A wire network of eight cells at flux 1/4 per square

1 2 3 ·
4 4 5 6
7 7 7 8

Equal digits mark the unit squares of one cell, and thin wires follow the cells' outlines. With f = 1/4 flux quanta per square, bound the lowest eigenvalue λ of (−i d/ds − a)², where a is the vector potential along a wire and junctions are Kirchhoff. In a superconductor, λ sets the Little–Parks shift of Tc.

Bounds are rounded outwards (lower ones down, upper ones up). Percentages come from the printed bounds.

From the picture's lower left corner, the junctions are at A(1, 3), B(2, 3), C(0, 2), D(1, 2), E(2, 2), F(3, 2), G(0, 1), H(2, 1), I(3, 1), J(4, 1), K(3, 0). A ring of length P whose flux is δ from an integer costs at least (2πδ/P)². Share out each wire's kinetic energy among rings:

cells enclosed | wires | P | flux | level | share | share×level ≥
1 | AC AD CD | 4 | 1/4 | π²/64 | 1/6 | 0.0257
4 | CD CG DE EH GH | 6 | 1/2 | π²/36 | 1/6 | 0.0456
6 | FI FJ IJ | 4 | 1/4 | π²/64 | 1/6 | 0.0257
8 | IJ IK JK | 4 | 1/4 | π²/64 | 1/3 | 0.0514
1, 2 | AB AC BE CD DE | 6 | 1/2 | π²/36 | 1/6 | 0.0456
2, 3 | AB AD BF DE EF | 6 | 1/2 | π²/36 | 1/6 | 0.0456
3, 5 | BE BF EH FI HI | 6 | 1/2 | π²/36 | 1/6 | 0.0456
6, 8 | FI FJ IK JK | 6 | 1/2 | π²/36 | 1/6 | 0.0456
1, 4, 7 | AC AD CG DE EH GK HI IK | 12 | 3/2 | π²/144 | 1/6 | 0.0114
4, 5, 7 | CD CG DE EF FI GK IK | 10 | 3/2 | π²/100 | 1/3 | 0.0328
5, 6, 7, 8 | EF EH FJ GH GK JK | 12 | 3/2 | π²/144 | 1/2 | 0.0342
1, 2, 3, 4, 5 | AB AC BF CG FI GH HI | 10 | 3/2 | π²/100 | 1/6 | 0.0164
2, 3, 4, 5, 6 | AB AD BF CD CG FJ GH HI IJ | 12 | 3/2 | π²/144 | 1/6 | 0.0114

No wire's shares may exceed 1 in all, and each wire collects share×level from every ring through it. The phase θ is for later.

wire | cells beside it | ℓ | θ = 2πf∫x dy | share used | cost per probability
AB | 2 | 1 | 0 | 2/3 | 0.0456 + 0.0456 + 0.0164 + 0.0114 = 0.1190
AC | 1 | 2 | 0 | 2/3 | 0.0257 + 0.0456 + 0.0114 + 0.0164 = 0.0991
AD | 1, 2 | 1 | −π/2 | 2/3 | 0.0257 + 0.0456 + 0.0114 + 0.0114 = 0.0941
BE | 2, 3 | 1 | −π | 1/3 | 0.0456 + 0.0456 = 0.0912
BF | 3 | 2 | −3π/2 | 2/3 | 0.0456 + 0.0456 + 0.0164 + 0.0114 = 0.1190
CD | 1, 4 | 1 | 0 | 1 | 0.0257 + 0.0456 + 0.0456 + 0.0328 + 0.0114 = 0.1611
CG | 4 | 1 | 0 | 1 | 0.0456 + 0.0114 + 0.0328 + 0.0164 + 0.0114 = 0.1176
DE | 2, 4 | 1 | 0 | 1 | 0.0456 + 0.0456 + 0.0456 + 0.0114 + 0.0328 = 0.1810
EF | 3, 5 | 1 | 0 | 1 | 0.0456 + 0.0328 + 0.0342 = 0.1126
EH | 4, 5 | 1 | −π | 1 | 0.0456 + 0.0456 + 0.0114 + 0.0342 = 0.1368
FI | 5, 6 | 1 | −3π/2 | 1 | 0.0257 + 0.0456 + 0.0456 + 0.0328 + 0.0164 = 0.1661
FJ | 6 | 2 | −2π | 1 | 0.0257 + 0.0456 + 0.0342 + 0.0114 = 0.1169
GH | 4, 7 | 2 | 0 | 1 | 0.0456 + 0.0342 + 0.0164 + 0.0114 = 0.1076
GK | 7 | 4 | 0 | 1 | 0.0114 + 0.0328 + 0.0342 = 0.0784
HI | 5, 7 | 1 | 0 | 2/3 | 0.0456 + 0.0114 + 0.0164 + 0.0114 = 0.0848
IJ | 6, 8 | 1 | 0 | 2/3 | 0.0257 + 0.0514 + 0.0114 = 0.0885
IK | 7, 8 | 1 | −3π/2 | 1 | 0.0514 + 0.0456 + 0.0114 + 0.0328 = 0.1412
JK | 8 | 2 | −2π | 1 | 0.0514 + 0.0456 + 0.0342 = 0.1312

The cheapest wire bounds the whole, so λ ≥ 0.0784, set by GK. From above, London's trial state has constant modulus. If its phase winds (0, 0, 0, 1, 0, 0, 1, 0) times around the cells, its loop currents 2πj obey Kirchhoff's equations, with lengths as resistances and winding − flux as the source:

4j₁ − j₂ − j₄ = −1/4
−j₁ + 4j₂ − j₃ − j₄ = −1/4
−j₂ + 4j₃ − j₅ = −1/4
−j₁ − j₂ + 6j₄ − j₅ − 2j₇ = 1 − 1/2
−j₃ − j₄ + 4j₅ − j₆ − j₇ = −1/4
−j₅ + 4j₆ − j₈ = −1/4
−2j₄ − j₅ + 8j₇ − j₈ = 1 − 3/4
−j₆ − j₇ + 4j₈ = −1/4

Thus j ≈ (−0.07648, −0.09907, −0.11294, 0.04314, −0.10268, −0.10948, 0.01855, −0.08523), and Σj×(right side) ≈ 0.17268. Times 4π², over the total length 26, this gives λ ≤ 0.2622. The windings (0, 0, 1, 1, 0, 0, 1, 0) give the next-lowest value, 0.3731.

Solving on each wire gives an exact count. The levels below k² number Σ⌊kℓ/π⌋ plus the negative pivots of the Hermitian matrix with diagonal Σ cot kℓ and off-diagonals −Σexp(iθ)/sin kℓ.

Here every kℓ is below π, so only the pivots count.

k | pivots, A to K | count
0.4189 | 5.39, 4.27, 4.97, 3.99, 6.11, 4.91, 1.35, 3.20, 6.00, 2.73, 0.0022 | 0
0.419 | 5.39, 4.27, 4.97, 3.98, 6.11, 4.91, 1.35, 3.20, 6.00, 2.73, −0.0011 | 1

The count gives 0.175477 ≤ λ ≤ 0.175561. The rings reach 45% of that upper bound, and London's exceeds it by 49%.

The three methods at this and other fields:

flux f | rings' bound, best shares | λ | London's bound | windings
1/20 | 0.0203 | 0.0349 to 0.0350 | 0.0361 | (0, 0, 0, 0, 0, 0, 0, 0)
1/10 | 0.0538 | 0.100 to 0.101 | 0.125 | (0, 0, 0, 0, 0, 0, 1, 0)
1/5 | 0.0762 | 0.174 to 0.175 | 0.231 | (0, 0, 0, 1, 0, 0, 1, 0)
1/4 | 0.0842 | 0.175477 to 0.175561 | 0.263 | (0, 0, 0, 1, 0, 0, 1, 0)
3/10 | 0.0855 | 0.177 to 0.178 | 0.364 | (0, 0, 1, 1, 0, 0, 1, 0)
2/5 | 0.0631 | 0.201 to 0.202 | 0.432 | (0, 1, 0, 1, 0, 1, 1, 0)
1/2 | 0.121 | 0.213 to 0.214 | 0.427 | (0, 1, 0, 1, 1, 0, 1, 1)